The Al–Br π bond order in AlBr from energy bounds alone

AlBr has a bond of 2.34 Å, with z pointing from Al to Br. Ĥ is the Coulomb Hamiltonian of 10 electrons (38 more are frozen) in 8 orbitals: 10σ² 11σ² 5π⁴ 12σ² of Hartree–Fock (RHF) in cc-pVTZ, and the 3 virtual combinations closest to the STO-3G space. Its rounded integrals define a finite-basis problem, not the continuum one. Energies are in mEh, with totals counted from E(RHF) = −2814.453 Eh. The Fock levels are 10σ −984 (95% on Br), 11σ −510 (63% on Br), 5π −415 (97% on Br), 12σ −329 (77% on Al), 6π 234 (97% on Al) and 13σ 376 (80% on Al). Percentages are uncertified weights of orbitals on atoms and, below, of vectors in excitations i → a of the RHF determinant (only the largest are listed).

ψ is the lowest of 328 ¹A₁ states (in C₂v), and A is the Al–Br π bond order, ½(u†v + v†u) summed over spin, for their atomic p_x orbitals u and v. Operators are projected on these states. Atomic orbitals are the valence STO-3G functions, projected on the active orbitals and Löwdin-orthogonalized. Enclose ⟨A⟩ in ψ from the concavity of the lowest energy of Ĥ + λA, using a sharp floor under the second level and these trial states, found anew at each λ in fixed orbitals: configuration interaction truncated by excitation rank. Bounds are rounded outwards. Widths are taken from the printed bounds; other table entries, intermediate steps and diagnostics use unrounded values.

As exceptions, the worked example's bounds on ⟨A⟩, its δ, each λ* and ratios quoted in the text come from the printed numbers. The Ritz bound U is rounded up, and Temple's L down.

The RHF value is 0.366. A's spectrum lies between A₋ = −1 and A₊ = 1. With ψ as a trial state, the lowest ¹A₁ level of Ĥ + λ(A − 0.37) obeys E₀(λ) ≤ E₀(0) + λ(⟨A⟩ − 0.37). So ⟨A⟩ is enclosed by a Ritz bound U ≥ E₀(0) and Temple's L = E − σ²/(β − E) ≤ E₀(±λ), where E and σ are a trial state's mean energy and spread. β is the second level (at λ = 0, 92% 5π → 6π) rounded down, and is proved by an untimed Cholesky factorization after lifting the lowest state. λ is in mEh.

CISDT (127 functions) has U = −24.091. At λ = 20, L = −24.3786 − 18.042²/(370 + 24.3786) > −25.205, so ⟨A⟩ ≥ 0.37 + (−25.205 + 24.091)/20 ≈ 0.31. At λ = −20, L = −24.5706 − 18.514²/(381 + 24.5706) ≈ −25.416, so ⟨A⟩ ≤ 0.37 + (−24.091 + 25.416)/20 ≈ 0.44.
λ | E | σ | β | L | ⟨A⟩
−100 | −33.176 | 19.6 | 387 | −34.091 | ≤ 0.47
−50 | −26.617 | 18.9 | 384 | −27.489 | ≤ 0.44
−20 | −24.571 | 18.5 | 381 | −25.416 | ≤ 0.44
−10 | −24.239 | 18.4 | 379 | −25.077 | ≤ 0.47
−5 | −24.142 | 18.3 | 378 | −24.977 | ≤ 0.55
0 | −24.092 | 18.3 | 376 | −24.926 | –
5 | −24.090 | 18.2 | 375 | −24.921 | ≥ 0.20
10 | −24.136 | 18.1 | 374 | −24.964 | ≥ 0.28
20 | −24.379 | 18.0 | 370 | −25.205 | ≥ 0.31
50 | −26.350 | 17.8 | 359 | −27.175 | ≥ 0.30
100 | −34.121 | 18.0 | 339 | −34.991 | ≥ 0.26

Summed over excited states, the uncertified curvature −E₀″(0) is χ = 2×0.445²/401 (92% 5π → 6π) + 2×0.406²/415 (81% 5π → 6π) + 2×0.118²/490 (86% 12σ → 13σ) + … ≈ 0.00191. If the uncertainty δ = U − L(0) = 0.835 and χ stayed constant, ±λ would give a width of 2δ/λ + χλ, which is least, 0.11, at λ* = √(1.670/0.00191) ≈ 30. Of the actual 0.13, rounding aside, about 56% comes from the errors of L, 31% from curvature and the rest from the error of U. Upper bounds E cannot replace L: doing so at λ = ±0.1 would claim [0.375112, 0.375304], and miss the true 0.375376.

For each trial space, trying round λ in a range set by λ*, the excitation gap and A's spread, and with the width in units of 0.00984, the distance from RHF's 0.36554 to the uncertified true 0.37538:
trial | dimension | ms each | δ | λ* | best λ tried | lower | upper | width
RHF | 1 | <0.1 | 62 | 250 | ±200 | −0.4 | 0.9 | 130
CISD | 44 | 0.5 | 2.4 | 50 | ±50 | 0.26 | 0.47 | 21
CISDT | 127 | 0.9 | 0.83 | 30 | ±20 | 0.31 | 0.44 | 13
CISDTQ | 251 | 4 | 0.027 | 5.3 | ±5 | 0.365 | 0.386 | 2.1
CISDTQ5 | 309 | 7 | 6.2×10⁻⁵ | 0.25 | ±0.2 | 0.3748 | 0.3759 | 0.11

From CISDT to CISDTQ5, δ shrinks 13000-fold and the width 120-fold. The RHF value, 0.36554, is first excluded by CISDTQ5, and that proves that correlation in this space raises ⟨A⟩ by 0.0092 to 0.0104. Of the uncertified shift, 0.00984, changes of occupation (chiefly 11σ −0.015, 5π −0.004, 12σ −0.035, 6π +0.045 and 13σ +0.010) supply −0.00445. The other 0.01429 is off-diagonal, A_pq times the density matrix, with its largest term from 5π–6π (2×0.465×0.0154 ≈ 0.014).

Varying Al–Br, with new orbitals but λ kept near its best value above, CISDTQ5 gives:
Al–Br | RHF value | β − U | δ | λ | lower | upper
2.00 Å | 0.4816 | 451 | 0.00034 | ±0.5 | 0.4893 | 0.4915
2.34 Å | 0.3655 | 400 | 6.2×10⁻⁵ | ±0.2 | 0.3748 | 0.3759
2.70 Å | 0.266 | 359 | 3.2×10⁻⁵ | ±0.2 | 0.27435 | 0.27515
3.20 Å | 0.1682 | 315 | 2.1×10⁻⁵ | ±0.1 | 0.17338 | 0.17410
3.70 Å | 0.1074 | 281 | 4.9×10⁻⁶ | ±0.1 | 0.10963 | 0.11006

So ⟨A⟩ falls at each step from 2.00 Å to 3.70 Å.